Weighted cluster bounds for the extended Hubbard model of poly(vinylidene 3,4-thienylene)

An infinite chain of C6H4S units is modelled by one π orbital on each of the sites A, B, C, D, E, F (carbon); G (sulfur). Each cell's bonds, with the far end's cell offset in brackets, are of five types:
  α: A–B, with t = 2.6
  β: C–D, E–F, with t = 2.6
  γ: A–D, E–A(1), with t = 2.2
  δ: D–E, with t = 2.2
  ζ: C–G, F–G, with t = 1.7
Coordination numbers are 3 for A, D and E, 1 for B, and 2 for C, F and G.

  H = Σ_bonds [−t T_ij + V q_i q_j] + Σ_sites (U/2) q_i²,

with T_ij = Σ_σ (c†_iσ c_jσ + h.c.) and q_i = n_i − Z_i. Here V = 3 and U = 10; Z = 1 on A, B, C, D, E and F; Z = 2 on G. Energies are in eV. There are n = 8/7 electrons per site, or 8 per cell, and e is the ground-state energy per site. How well do clusters of 2 to 7 sites bound e from below?

Bounds are rounded outwards (lower ones down, upper ones up), and levels are rounded down unless marked “about”. Unless stated otherwise, gaps and percentages come from the printed numbers.

Single bonds. Sharing each site's terms equally among its bonds writes H as a sum of two-site operators h.
  α, 1 per cell (1 = A, 2 = B): h = −2.6 T_12 + 3 q_1 q_2 + (5/3) q_1² + 5 q_2². With N = 0 to 4 electrons the lowest levels are 29/3, 10/3 − (1/15)√2146 ≥ 0.2450, −3.6804, 10/3 − (1/15)√2146 ≥ 0.2450 and 29/3.
  β, 2 per cell (1 = C, 2 = D): h = −2.6 T_12 + 3 q_1 q_2 + 2.5 q_1² + (5/3) q_2². The levels are 43/6, −0.5499, −4.6493, −0.5499 and 43/6.
  γ, 2 per cell (1 = A, 2 = D): h = −2.2 T_12 + 3 q_1 q_2 + (5/3)(q_1² + q_2²). The levels are 19/3, −8/15, −4.2365, −8/15 and 19/3.
  δ, 1 per cell (1 = D, 2 = E): the same h as γ.
  ζ, 2 per cell (1 = C, 2 = G): h = −1.7 T_12 + 3 q_1 q_2 + 2.5(q_1² + q_2²). The levels are 18.5, 9 − 0.1√389 ≥ 7.0276, −0.3620, 1 − 0.1√389 ≥ −0.9724 and 2.5.
The minima add, so e ≥ [−3.6804 + 2 × (−4.6493) + 2 × (−4.2365) − 4.2365 + 2 × (−0.9724)]/7 ≥ −3.9477.

Upper bounds come from trial states. Uncorrelated sites, filled at random so as to minimize just the on-site terms, have energy 0. A Hartree–Fock state (local spins up to 0.35, hardly any net spin) gives e ≤ −1.2596. Matrix-product states of bond dimension 16 and 40 give e ≤ −1.5768 and −1.5792. A gap is the distance from a lower bound to −1.5792, relative to the energy 1.5792 gained over the uncorrelated sites.

Anderson's clusters. Averaging a ground state over the lattice's symmetries keeps its energy and gives equivalent terms equal means. The equivalent sites are C ~ F and D ~ E. So if a cluster operator h has the same total coefficient, for each type of term, as one cell of H − μ Σ q_i, then 7e = ⟨h⟩, which is at least the lowest level λ of h over all sectors of particle number and Sᶻ. Each bound has its own best μ, and a cluster's means refer to a mixture of the lowest states of h with the right density. Several clusters (I, II, …) may share h, and then their λ add. In equal sharing, each of them counts once for every symmetric copy that it has per cell. The table gives the lower bound on e when each total is shared equally, and when the shares are optimized. Sites are named by position, so B1 is site B of cell 1.
row | sites | shape | bonds | largest sector | equal weights | optimized | gap | seconds
(a) | C0 D0 E0; A0 B0 D0; C0 D0 G0 | path; path; path | 1β 1δ; 1α 1γ; 1β 1ζ | 9 | −2.6578 | −2.4873 | 58% | 0.3
(b) | A0 C0 D0 E0; E0 A1 B1 D1; C0 D0 F0 G0 | star; star; path | 1β 1γ 1δ; 1α 2γ; 1β 2ζ | 36 | −2.2055 | −1.7268 | 9.3% | 0.8
(c) | A0 B0 C0 D0 E0; C0 D0 E0 F0 G0; E0 F0 A1 B1 D1 | tree; 5-ring; tree | 1α 1β 1γ 1δ; 2β 1δ 2ζ; 1α 1β 2γ | 100 | −1.9693 | −1.7038 | 7.9% | 1
(d) | A0 C0 D0 E0 G0; E0 F0 A1 B1 D1; C0 D0 E0 F0 G0 | tree; tree; 5-ring | 1β 1γ 1δ 1ζ; 1α 1β 2γ; 2β 1δ 2ζ | 100 | −2.0289 | −1.6596 | 5.1% | 2
(e) | A0 B0 C0 D0 E0 G0; C0 E0 F0 G0 A1 D1 | tree; path | 1α 1β 1γ 1δ 1ζ; 1β 2γ 2ζ | 400 | −2.2805 | −1.7113 | 8.4% | 6
(f) | A0 B0 C0 D0 E0 F0 G0; C0 D0 E0 F0 G0 A1 D1 | 5-ring, two dangling sites; 5-ring, two dangling sites | 1α 2β 1γ 1δ 2ζ; 2β 2γ 1δ 2ζ | 1225 | −2.0071 | −1.6886 | 6.9% | 9
With equal weights (e) and (f) each lose to some smaller cluster. Optimized, (b) with 4 sites beats every equal-weight row.

Number the sites as listed, from 1. Row (a) has bonds β 12, δ 23 in I, α 12, γ 13 in II and β 12, ζ 13 in III. In its certificate, at μ = 1.29, h is the sum over rows of the coefficient times the average of the operators.
operators | equal share | mean at equal shares (uncertified) | optimized coefficient, rounded
T_ij on β bonds, total −5.2:
  I: T_12 | 1/2 | 1.23 | −3.61
  III: T_12 | 1/2 | 1.66 | −1.59
q_i² on C and F, total 10:
  I: q_1² | 1/2 | 0.20 | 2.5
  III: q_1² | 1/2 | 0.37 | 7.5
q_i² on D and E, total 10:
  I: q_2² | 1/4 | 0.40 | 6.04
  I: q_3² | 1/4 | 0.27 | −0.05
  II: q_3² | 1/4 | 0.45 | 4.82
  III: q_2² | 1/4 | 0.30 | −0.81
q_i q_j on β bonds, total 6:
  I: q_1 q_2 | 1/2 | −0.17 | 2.72
  III: q_1 q_2 | 1/2 | −0.24 | 3.28
q_i on C and F, total −2.58:
  I: q_1 | 1/2 | 0.03 | −0.95
  III: q_1 | 1/2 | 0.08 | −1.63
q_i on D and E, total −2.58:
  I: q_2 | 1/4 | −0.02 | −1.03
  I: q_3 | 1/4 | −0.01 | 0.15
  II: q_3 | 1/4 | −0.07 | −1.63
  III: q_2 | 1/4 | 0.10 | −0.07
The terms that leave no choice add −2.2 T_23 + 3 q_2 q_3 on I; −2.6 T_12 − 4.4 T_13 + 5 q_1² + 5 q_2² + 3 q_1 q_2 + 6 q_1 q_3 − 1.29 q_1 − 1.29 q_2 on II; −3.4 T_13 + 5 q_3² + 6 q_1 q_3 − 1.29 q_3 on III.
With 0, 1, 2, … electrons the lowest levels are about 16.04, 1.32, −6.163, −6.166, −6.174, −0.38, 12.38 on I; 28.03, 9.07, −2.90, −7.785, −5.75, 3.42, 19.61 on II; 46.25, 19.27, 1.12, −3.453, −3.459, −2.26, 8.27 on III. The proved minima give e ≥ [−6.1743 − 7.7847 − 3.4591]/7 = −2.4883. A separate certificate, not shown, has less rounded coefficients, and its own minima over all particle numbers give −2.4873. Equal weights let ⟨T_12⟩ in III exceed ⟨T_12⟩ in I by 0.43, and the optimum brings both to about 1.56.

Reweighting (a) gains 0.1705, or 16% of its gap at equal weights. By the unrounded bounds of separate runs, reweighting only q_i² gives 73% of that gain, only q_i gives 30%, only T_ij gives 13% and only q_i q_j gives 4%. Reweighting all but q_i² gives 47%, all but q_i gives 83%, all but T_ij gives 95% and all but q_i q_j gives over 99%.

The gap 0.9081 of (a) splits among the terms of H by the difference of their uncertified means:
term | coefficient per site | mean in the bound | in the best trial state | part of the gap
T_ij on α bonds | −13/35 | 0.5748 | 1.5337 | −0.356
T_ij on β bonds | −26/35 | 1.5582 | 1.4812 | 0.057
T_ij on γ bonds | −22/35 | 1.8560 | 0.5410 | 0.827
T_ij on δ bonds | −11/35 | 1.0893 | 0.6747 | 0.130
T_ij on ζ bonds | −17/35 | 0.8434 | 0.5380 | 0.148
q_i² on A | 5/7 | 0.4047 | 0.2904 | −0.082
q_i² on B | 5/7 | 0.0645 | 0.2280 | 0.117
q_i² on C and F | 10/7 | 0.3408 | 0.2663 | −0.106
q_i² on D and E | 10/7 | 0.3803 | 0.3081 | −0.103
q_i² on G | 5/7 | 0.2132 | 0.1302 | −0.059
q_i q_j on α bonds | 3/7 | −0.0445 | −0.1999 | −0.067
q_i q_j on β bonds | 6/7 | −0.2404 | −0.1926 | 0.041
q_i q_j on γ bonds | 6/7 | −0.3603 | −0.0580 | 0.259
q_i q_j on δ bonds | 3/7 | −0.1714 | −0.0760 | 0.041
q_i q_j on ζ bonds | 6/7 | −0.1258 | −0.0546 | 0.061

Result: −1.6596 ≤ e ≤ −1.5792 eV, a gap of 5.1%. The lower bound comes from row (d), by a separate certificate that is not shown. The best mean-field energy found, −1.2596, is too high by 0.3196 to 0.4000.